Choosing moments to bound the energy of an eight-site piece of the triangular lattice in the attractive Hubbard model

The sites, with one orbital each, lie on a triangular grid:

 1   2   3   4
   5       6
 7   8

The 10 nearest-neighbour bonds are 1–2–3–4, 7–8, 1–5, 2–5, 3–6, 4–6, 5–7 and 5–8. The Hamiltonian is H = −t Σ hᵢⱼ + U Σ nᵢ↑nᵢ↓, where hᵢⱼ = Σσ (c†ᵢσ cⱼσ + h.c.) hops along a bond. Here t = −1 and U = −2, so energies are in units of |t|.

E₀ is the lowest energy of this finite lattice model with seven electrons. Which of 11 families of constraints raise a lower bound on it most cheaply?

Bounds are rounded outwards (lower ones down, upper ones up), and in the table of candidates, shares between 1.5% and 2% are rounded down. Unless stated otherwise, gaps and percentages come from the printed numbers.

The one-electron levels are −1.817, −1.428, −1 (twice), −0.491, 1, 2.044 and 2.691, so seven free electrons leave an open shell, with three in the two orbitals at −1, at a total of −9.49. With the interaction, the best determinant found gives E₀ ≤ −12.7129, and a Lanczos vector of spin 1/2 over 3920 determinants gives E₀ ≤ −13.0643. Their difference, 0.3514, serves as the correlation energy.

A ground state chosen with total Sᶻ = ½ makes the matrix ⟨A†B⟩ positive semidefinite for A, B in any list of operators, and has ⟨A†(Σnᵢ − 7)⟩ = ⟨A†(Sᶻ − ½)⟩ = 0, so the least ⟨H⟩ under these conditions is a lower bound. The first list has 1, cᵢσ, nᵢ, nᵢ↑nᵢ↓, cᵢ↑cᵢ↓, the spins Sᵢ and their adjoints. Averaging over the four permutations of the sites that preserve H leaves 233 unknown moments, and the bound is −15.4893, which up to rounding is the free value plus U for three pairs. No state has the optimal moments found. They make site 5 empty, single and double with probabilities p₀ = 0.398, p₁ = 0.000 and p₂ = 0.602, for which Cauchy–Schwarz limits √(⟨h₁₅⟩² + ⟨h₂₅⟩² + ⟨h₅₇⟩² + ⟨h₅₈⟩²) to √(8p₁)(√p₀ + √p₂) = 0.00, yet they have √(1.261² + 0.653² + 0.939² + 0.939²) = 1.94.

At site 2 the equations of motion are
  [c₂↑, H] = c₁↑ + c₃↑ + c₅↑ − 2n₂↓c₂↑,
  [n₂↓c₂↑, H] = −2n₂↓c₂↑ + (n₂↓c₁↑ − S⁻₂c₁↓ + c†₁↓c₂↑c₂↓) + (n₂↓c₃↑ − S⁻₂c₃↓ + c†₃↓c₂↑c₂↓) + (n₂↓c₅↑ − S⁻₂c₅↓ + c†₅↓c₂↑c₂↓).
They suggest some of these 11 candidates, each taken together with adjoints, spin-rotated images and i ↔ j:
- Hubbard operators: nᵢ↓cᵢ↑ on the 8 sites
- bond hops: c†ᵢσ cⱼσ′ on the 10 bonds
- bond pairs: cᵢσ cⱼσ′ on the 10 bonds
- spin-dressed electrons: Sᶻᵢcⱼ↑ + S⁻ᵢcⱼ↓ on the 10 bonds
- charge-dressed electrons: nᵢcⱼ↑ on the 10 bonds
- pair-dressed holes: c†ⱼ↓cᵢ↑cᵢ↓ on the 10 bonds
- spin-dressed Hubbard operators: Sᶻᵢ(nⱼ↓ − ½)cⱼ↑ + S⁻ᵢ(nⱼ↑ − ½)cⱼ↓ on the 10 bonds
- distant pair dressings: c†ₖ↓cᵢ↑cᵢ↓ on the 8 pairs i, k two bonds apart
- distant pairs: cᵢσ cₖσ′ on the 8 pairs i, k two bonds apart
- two-site density matrices: ρ ⪰ 0 on the 10 bonds
- stationarity conditions: ⟨[H, A†B]⟩ = 0, true of any eigenstate, for A and B of the form cᵢ↑ or nᵢ↓cᵢ↑

Each round tries every candidate left. The table gives the share of the remaining gap that it closes, and in brackets the moments that it adds. Of those that close at least 2% and a third of the round's largest share, the best per added moment is kept. A row ends when its family is kept. We stop after six rounds. Figures for sets whose bounds aren't printed use unrounded values.

candidate | round 1 | round 2 | round 3 | round 4 | round 5 | round 6
Hubbard operators | 70% (98) | 69% (54)
bond hops | 75% (507) | 65% (479) | 28% (479) | 24% (421) | 7% (399) | 5% (335)
bond pairs | 0% (223) | 9% (195) | 0.3% (195) | 1% (171) | 0.5% (139) | 0% (105)
spin-dressed electrons | 45% (358) | 18% (314) | 22% (426) | 28% (628) | 37% (834)
charge-dressed electrons | 0% (334) | 11% (290) | 36% (390)
pair-dressed holes | 0% (300) | 19% (272) | 21% (396) | 43% (574)
spin-dressed Hubbard operators | 9% (395) | 21% (351) | 11% (426) | 10% (737) | 6% (975) | 10% (1058)
distant pair dressings | 0% (199) | 1% (199) | 2% (271) | 7% (472) | 13% (560) | 15% (705)
distant pairs | 0% (147) | 0% (147) | 0% (127) | 0% (127) | 0% (91) | 0% (91)
two-site density matrices | 37% (44)
stationarity conditions | 0% (124) | 3% (112) | 1.8% (91) | 1% (91) | 1% (91) | 7% (0)

round | added | moments | largest block | seconds for the kept set | E₀ ≥ | gap/correlation energy
1 | two-site density matrices | 277 | 17 | 0.2 | −14.5974 | 436%
2 | Hubbard operators | 331 | 17 | 0.2 | −13.5365 | 134%
3 | charge-dressed electrons | 721 | 26 | 0.3 | −13.3675 | 86%
4 | pair-dressed holes | 1295 | 40 | 1.4 | −13.2376 | 49%
5 | spin-dressed electrons | 2129 | 54 | 4.4 | −13.1740 | 31%
6 | stationarity conditions | 2129 | 54 | 4.5 | −13.1666 | 29%

The pair-dressed holes work together with the two-site density matrices: they raise the bound by under 0.001 in round 1, but by 0.291 in round 2. Once the Hubbard operators are in, the gain from bond hops falls from 0.996 to 0.132. Leaving one family out of the final set multiplies its gap by 1.03 (two-site density matrices), 6.2 (Hubbard operators), 2.2 (charge-dressed electrons), 2.1 (pair-dressed holes), 1.68 (spin-dressed electrons) and 1.07 (stationarity conditions).

Here are some uncertified moments of the optima found, beside the symmetry-averaged trial state's. Some spin correlations are left out.

moment | round 1 | round 2 | round 6 | trial state
⟨n₁⟩ | 0.690 | 0.664 | 0.625 | 0.508
⟨n₂⟩ | 0.852 | 0.824 | 0.804 | 0.759
⟨n₃⟩ | 0.892 | 0.869 | 0.861 | 0.862
⟨n₄⟩ | 0.852 | 0.927 | 0.868 | 1.100
⟨n₅⟩ | 1.219 | 1.156 | 1.256 | 1.310
⟨n₁↑n₁↓⟩ | 0.273 | 0.221 | 0.173 | 0.123
⟨n₂↑n₂↓⟩ | 0.343 | 0.264 | 0.223 | 0.213
⟨n₃↑n₃↓⟩ | 0.359 | 0.278 | 0.252 | 0.260
⟨n₄↑n₄↓⟩ | 0.306 | 0.330 | 0.295 | 0.401
⟨n₅↑n₅↓⟩ | 0.518 | 0.411 | 0.435 | 0.463
⟨h₁₂⟩ | −0.704 | −0.707 | −0.656 | −0.538
⟨h₁₅⟩ | −1.060 | −0.976 | −1.008 | −1.052
⟨h₂₃⟩ | −1.241 | −1.183 | −1.263 | −1.359
⟨h₂₅⟩ | −0.884 | −0.743 | −0.726 | −0.676
⟨h₃₄⟩ | −0.773 | −0.751 | −0.695 | −0.673
⟨S₁·S₂⟩ | – | – | −0.046 | −0.041
⟨S₁·S₅⟩ | – | – | −0.076 | −0.082
⟨S₂·S₃⟩ | – | – | −0.107 | −0.127
⟨S₂·S₅⟩ | – | – | −0.045 | −0.039

The mean occupations per one-electron orbital, each rounded on its own, are:

level | round 1 | round 2 | round 6 | trial state
−1.817 | 1.994 | 1.892 | 1.928 | 1.931
−1.428 | 1.973 | 1.764 | 1.827 | 1.886
−1.000 | 1.308 | 1.360 | 1.354 | 1.426
−0.491 | 0.409 | 0.539 | 0.418 | 0.218
1.000 | 0.004 | 0.052 | 0.057 | 0.045
2.044 | 0.002 | 0.021 | 0.035 | 0.043
2.691 | 0.002 | 0.012 | 0.026 | 0.026

With the multipliers checked in interval arithmetic, the families kept give −13.1666 ≤ E₀ ≤ −13.0643. For other values of U, here is the bracket with the first list and Hubbard operators, and the share of it that one more family closes.

U | −8 | 1 | 2 | 4 | 8 | 16
E₀ ≤ | −28.364 | −8.145 | −7.088 | −5.660 | −4.343 | −3.523
E₀ ≥ | −29.888 | −8.437 | −7.813 | −7.002 | −6.185 | −5.582
bond hops | 24% | 52% | 45% | 39% | 30% | 19%
bond pairs | 0% | 5% | 5% | 5% | 2% | 0.2%
spin-dressed electrons | 22% | 80% | 76% | 71% | 70% | 70%
charge-dressed electrons | 38% | 40% | 33% | 31% | 38% | 52%
pair-dressed holes | 30% | 24% | 13% | 8% | 5% | 3%
spin-dressed Hubbard operators | 8% | 28% | 24% | 24% | 32% | 45%
distant pair dressings | 6% | 2% | 2% | 1% | 1% | 1%
distant pairs | 0% | 0% | 0% | 0% | 0% | 0%
two-site density matrices | 35% | 36% | 34% | 39% | 53% | 70%
stationarity conditions | 2% | 1% | 1% | 1% | 1% | 2%